The ground-state spin of Fe₇ as a sulfide-bridged trigonal prism with one end capped

Sites 1, 2, 3, 4 are Fe³⁺ (s = 5/2); sites 5, 6, 7 are Fe²⁺ (s = 2). H = Σ J Sᵢ·Sⱼ over 12 bonds (model values, cm⁻¹):
J = 300 on 2–3, 2–4, 3–4
J = 250 on 1–2, 1–3, 1–4, 2–5, 3–6, 4–7
J = 100 on 5–6, 5–7, 6–7
Without diagonalizing, which total spin from 0 to 16 has the least energy E(S)? M is the total Sᶻ.

Bounds are rounded outwards (lower ones down, upper ones up). Differences and the percentage come from the printed bounds.

Lieb–Mattis fails on the loop 1–2–3–1, with its 3 antiferromagnetic bonds. A best collinear state turns 3, 4, 5 down and frustrates 1–2, 3–4, 6–7, for an energy −15262.5 + 2×3837.5 = −7587.5 and |M| = 2.

S(A) sums the spins on the sites A, and a ⊗ b → c gives the sizes of two spins and of their sum. In a coupled state Sᵢ acts as gᵢS(A) (projection theorem), with g = 1 at first. Joining A to B adds the energy K times the product S(A)·S(B), where K = Σ J gᵢgⱼ over the bonds between them:
  Align S(1,5) to 9/2: g = 4/9 for s = 2 and 5/9 for s = 5/2.
  Align S(3,7) to 9/2: g = 4/9 for s = 2 and 5/9 for s = 5/2.
  Align S(4,6) to 9/2: g = 4/9 for s = 2 and 5/9 for s = 5/2.
  S(1,5) with S₂, 9/2 ⊗ 5/2 → 2: product (6 − 24.75 − 8.75)/2 = −13.75, K = 250×(5/9) + 250×(4/9) = 250, energy −3437.5.
  S(3,7) with S(4,6), 9/2 ⊗ 9/2 → 0: product (0 − 24.75 − 24.75)/2 = −24.75, K = 300×(5/9)×(5/9) + 2×250×(4/9)×(5/9) + 100×(4/9)×(4/9) = 19100/81, energy −52525/9.
So min E ≤ −3437.5 − 52525/9 < −9273.6, with S = 2 carried by S(1,2,5). A matrix-product state certifies E(2) ≤ −9563.1. Any sector with a lower bound above that is out.

Split H − 775M into solvable pieces, whose minima add up to a lower bound. M′ is a piece's own M:
  250 S₂·S₅ − 375M′ is least at 5/2 ⊗ 2 → 1/2: 250×(−7) − 375×(1/2) = −1937.5; likewise S₃·S₆ and S₄·S₇
  25 S(2,3,4)² is least at spin 1/2: 25×0.75 = 18.75
  50 S(5,6,7)² − 400M′ is least at spin 3: 50×12 − 400×3 = −600
  125 S(1,2,3,4)² − 400M′ is least at spin 1: 125×2 − 400×1 = −150
Bonds in several pieces get their full J: 250 + 50 = 300 on 2–3 (and bonds equivalent by symmetry). The pieces' fields total 400 on 1; 400 + 375 = 775 on 2…7. The field missing on single spins costs at most 375×(5/2) = 937.5. Subtract the squares' s(s+1) terms, 5931.25. The sum is −3×1937.5 + 18.75 − 600 − 150 − 937.5 − 5931.25 = −13412.5, so at M = S, E(S) ≥ −13412.5 + 775S. That reaches −9563.1 at S ≈ 4.97, and excludes S ≥ 5.

A moment bound minimizes ⟨H⟩ requiring only ⟨O†O⟩ ≥ 0 for spin polynomials O of a given degree (at degree 3, scalars and vectors on connected sites), and that S² acts as S(S+1) in the moments used. Optimality adds two facts about a sector's lowest state: ⟨[H, Sᵢ·Sⱼ×Sₖ]⟩ = 0, and ⟨[O, [H, O]]⟩ ≥ 0 for O = Σ c Sᵢ·Sⱼ. Certified bounds on E(S) (costs are for S = 2), with a dash where one wasn't run:
S | multiplets | degree 1 (6 moments, <0.1 s) ≥ | degree 2 (56, <0.1 s) ≥ | + optimality (56, 0.2 s) ≥ | + degree 3 (286, 0.3 s) ≥ | trial ≤
0 | 381 | −10852.9 | −9578.0 | −9539.6 | – | −9329.5
1 | 1090 | −11082.1 | −9726.8 | −9703.6 | −9586.8 | −9562.8
2 | 1650 | −11038.2 | −9692.2 | −9680.3 | −9586.7 | −9563.1
3 | 1995 | −10818.1 | −9451.3 | −9415.2 | −9316.1 | −9244.1
4 | 2105 | −10420.9 | −8976.2 | – | – | –
The spins not listed are already excluded.

Degree 1 removes none; degree 2 removes S = 3 and 4; optimality removes S = 0; degree 3 removes none. E(2) is enclosed to 23.6 cm⁻¹ (0.25% of 9563.1). The bounds don't decide between S = 1 and 2. The trial energy for S = 1 is 0.3 cm⁻¹ above that for 2, and E(1) is enclosed to 24.

Uncertified mean ⟨Sᶻᵢ⟩ at M = S = 2 in the last relaxation (trial state in brackets): 2.17 (2.17) on {1}, −0.48 (−0.48) on {2,3,4}, 0.43 (0.42) on {5,6,7}. Over all sites they add up to M, apart from rounding.